Weighted cluster bounds for the Hubbard model with exchange on the simple hexagonal lattice at n = 1

Spin-½ electrons move on an infinite three-dimensional lattice. The bond vectors, in the lattice basis, are of two types:
  α: (1,0,0), (0,1,0), (1,1,0), with t = 1, J = −1
  β (between layers): (0,0,1), with t = 0.25, J = −0.06
Each site has eight bonds.

  H = Σ_bonds [−t T_ij + J S_i·S_j] + Σ_sites U d_i,

with T_ij = Σ_σ (c†_iσ c_jσ + h.c.), n_i = n_i↑ + n_i↓, d_i = n_i↑ n_i↓ and S_i the spin at i. Here U = 8. There is n = 1 electron per site, and e is the ground-state energy per site. How well do clusters of 2 to 9 sites bound e from below?

Bounds are rounded outwards (lower ones down, upper ones up), and levels are rounded down unless marked “about”; a tiny safety margin can shift even round values. Unless stated otherwise, gaps and percentages come from the printed numbers.

Single bonds. Sharing each site's terms equally among its bonds writes H − μ Σ n_i, with μ = 1, as a sum of two-site operators h.
  α, 3 per cell: h = −T_12 − S_1·S_2 + (d_1 + d_2) − 0.125(n_1 + n_2). Its covalent and even ionic singlets form [[0.5, −2], [−2, 0.75]]. With N = 0 to 4 electrons the lowest levels are 0, −1.125, 0.625 − 0.125√257 ≥ −1.3790, −0.375 and 1.5.
  β, 1 per cell: h = −0.25 T_12 − 0.06 S_1·S_2 + (d_1 + d_2) − 0.125(n_1 + n_2). Its covalent and even ionic singlets form [[−0.205, −0.5], [−0.5, 0.75]]. The levels are 0, −0.375, −0.4189, 0.375 and 1.5.
A cell has ⟨Σ n_i⟩ = 1, so e ≥ 3 × (−1.379) − 0.4189 + 1 = −3.5559.

Upper bounds come from trial states. Uncorrelated sites, filled at random so as to minimize just the on-site terms, have energy 0. A Hartree–Fock state (local spins up to 0.50, a net spin of 0.50 per site) gives e ≤ −0.7649. Separate rods holding 7/12 of the bonds, in matrix-product states of bond dimension 1, give e ≤ −0.5833. A gap is the distance from a lower bound to −0.7649, relative to the energy 0.7649 gained over the uncorrelated sites.

Anderson's clusters. Averaging a ground state over the lattice's symmetries keeps its energy and gives equivalent terms equal means. So if a cluster operator h has the same total coefficient, for each type of term, as one cell of H − μ Σ n_i, then e − μ = ⟨h⟩, which is at least the lowest level λ of h over all sectors of particle number and Sᶻ. Each bound has its own best μ, and a cluster's means refer to a mixture of the lowest states of h with the right density. The table gives the lower bound on e when each total is shared equally, and when the shares are optimized. Sites are named by position, so 100 is the site at (1,0,0).
row | sites | shape | bonds | largest sector | equal weights | optimized | gap | seconds
(a) | 000 001 010 | path | 1α 1β | 9 | −3.5647 | −2.9701 | 288% | <0.1
(b) | 000 001 010 110 | triangle, one dangling site | 3α 1β | 36 | −1.6262 | −1.4228 | 86% | <0.1
(c) | 000 001 010 100 110 | two triangles, one dangling site | 5α 1β | 100 | −1.3941 | −1.1677 | 53% | 0.2
(d) | 001 010 011 021 111 121 | three triangles, one dangling site | 7α 1β | 400 | −1.2868 | −1.0551 | 38% | 0.5
(e) | 001 011 101 110 111 121 211 | four triangles, one dangling site | 9α 1β | 1225 | −1.2022 | −0.9704 | 27% | 2
(f) | 001 011 101 110 111 121 211 221 | six triangles, one dangling site | 12α 1β | 4900 | −1.0480 | −0.9048 | 18% | 3
(g) | 001 011 101 110 111 112 121 211 221 | six triangles, two dangling sites | 12α 2β | 15876 | −1.1075 | −0.8684 | 14% | 28
With equal weights (g) loses to some smaller cluster. Optimized, (e) with 7 sites beats every equal-weight row.

Number the sites as listed, from 1. Row (a) has bonds α 13, β 12. Its optimized weights, at μ = 4, round to
  h = −3 T_13 − 0.25 T_12 − 3 S_1·S_3 − 0.06 S_1·S_2 + 4.32 d_1 + 3.68 d_3 − 2.16 n_1 − 1.84 n_3.
With 0, 1, 2, … electrons the lowest levels are about 0.00, −5.01, −6.970, −6.970, −6.970, −5.01, 0.00. The proved minimum gives e ≥ −6.9702 + 4 = −2.9702. A separate certificate, not shown, has less rounded coefficients, and its own minimum over all particle numbers gives −2.9701.

Row (c) has bonds α 13 14 15 35 45, β 12. Its optimized weights, at μ = 4.25, round to
  h = −1.16(T_13 + T_14)/2 − 0.92 T_15 − 0.92(T_35 + T_45)/2 − 0.25 T_12 − 1.16(S_1·S_3 + S_1·S_4)/2 − 0.96 S_1·S_5 − 0.88(S_3·S_5 + S_4·S_5)/2 − 0.06 S_1·S_2 + 3.45 d_1 + 0.26 d_2 + 1.96(d_3 + d_4)/2 + 2.33 d_5 − 1.79 n_1 − 0.09 n_2 − 1.15(n_3 + n_4)/2 − 1.22 n_5.
The levels are about 0.00, −2.94, −4.72, −5.18, −5.402, −5.421, −5.392, −5.10, −4.49, −2.91, −0.50. The proved minimum gives e ≥ −5.4208 + 4.25 = −1.1708. A separate certificate with less rounded coefficients gives −1.1677.

Row (d) has bonds α 13 15 34 35 36 46 56, β 23. Its optimized weights, at μ = 4.11, round to
  h = −0.89(T_13 + T_34)/2 − 0.49(T_15 + T_46)/2 − 1.28(T_35 + T_36)/2 − 0.34 T_56 − 0.25 T_23 − 1.11(S_1·S_3 + S_3·S_4)/2 − 0.41(S_1·S_5 + S_4·S_6)/2 − 1.2(S_3·S_5 + S_3·S_6)/2 − 0.28 S_5·S_6 − 0.06 S_2·S_3 + 1.18(d_1 + d_4)/2 + 0.19 d_2 + 3.77 d_3 + 2.86(d_5 + d_6)/2 − 0.6(n_1 + n_4)/2 − 0.05 n_2 − 1.99 n_3 − 1.47(n_5 + n_6)/2.
The levels are about 0.00, −2.74, −4.25, −4.71, −5.01, −5.163, −5.170, −5.141, −4.90, −4.52, −3.81, −2.57, −0.22. The proved minimum gives e ≥ −5.1705 + 4.11 = −1.0605. A separate certificate with less rounded coefficients gives −1.0551.

Row (f) has bonds α 12 13 15 25 26 35 37 56 57 58 68 78, β 45. In its certificate, at μ = 3.67, h is the sum over rows of the coefficient times the average of the operators.
operators | equal share | mean at equal shares (uncertified) | optimized coefficient, rounded
T_ij on α bonds, total −3:
  T_12, T_13, T_26, T_37, T_68, T_78 | 1/2 | 0.61 | −0.79
  T_15, T_25, T_35, T_56, T_57, T_58 | 1/2 | 0.54 | −2.21
d_i, total 8:
  d_1, d_2, d_3, d_6, d_7, d_8 | 3/4 | 0.12 | 3.71
  d_4 | 1/8 | 0.06 | 0.35
  d_5 | 1/8 | 0.18 | 3.94
S_i·S_j on α bonds, total −3:
  S_1·S_2, S_1·S_3, S_2·S_6, S_3·S_7, S_6·S_8, S_7·S_8 | 1/2 | 0.02 | −0.65
  S_1·S_5, S_2·S_5, S_3·S_5, S_5·S_6, S_5·S_7, S_5·S_8 | 1/2 | 0.03 | −2.35
n_i, total −3.67:
  n_1, n_2, n_3, n_6, n_7, n_8 | 3/4 | 1.00 | −1.67
  n_4 | 1/8 | 1.02 | −0.16
  n_5 | 1/8 | 0.99 | −1.84
The terms that leave no choice add −0.25 T_45 − 0.06 S_4·S_5.
The levels are about 0.00, −2.33, −3.31, −3.68, −4.05, −4.26, −4.43, −4.573, −4.577, −4.575, −4.32, −4.04, −3.64, −3.06, −2.50, −1.81, 0.66. The proved minimum gives e ≥ −4.5767 + 3.67 = −0.9067. A separate certificate with less rounded coefficients gives −0.9048. Equal weights let ⟨d_5⟩ exceed ⟨d_4⟩ by 0.12, and the optimum brings both to about 0.10.

Reweighting (f) gains 0.1432, or 51% of its gap at equal weights. By the unrounded bounds of separate runs, reweighting only d_i gives 15% of that gain, only T_ij gives 6%, only n_i gives 1% and only S_i·S_j gives under 1%. Reweighting all but d_i gives 8%, all but T_ij gives 56%, all but n_i gives 29% and all but S_i·S_j gives 85%.

The gap 0.1399 of (f) splits among the terms of H by the difference of their uncertified means:
term | coefficient per site | mean in the bound | in the best trial state | part of the gap
T_ij on α bonds | −3 | 0.4544 | 0.0000 | 1.363
T_ij on β bonds | −0.25 | 0.7591 | 0.0000 | 0.190
d_i | 8 | 0.1025 | 0.0000 | −0.820
S_i·S_j on α bonds | −3 | 0.0616 | 0.2500 | −0.565
S_i·S_j on β bonds | −0.06 | −0.2090 | 0.2500 | −0.028

Result: −0.8684 ≤ e ≤ −0.7649, a gap of 14%. The lower bound comes from row (g), by a separate certificate that is not shown.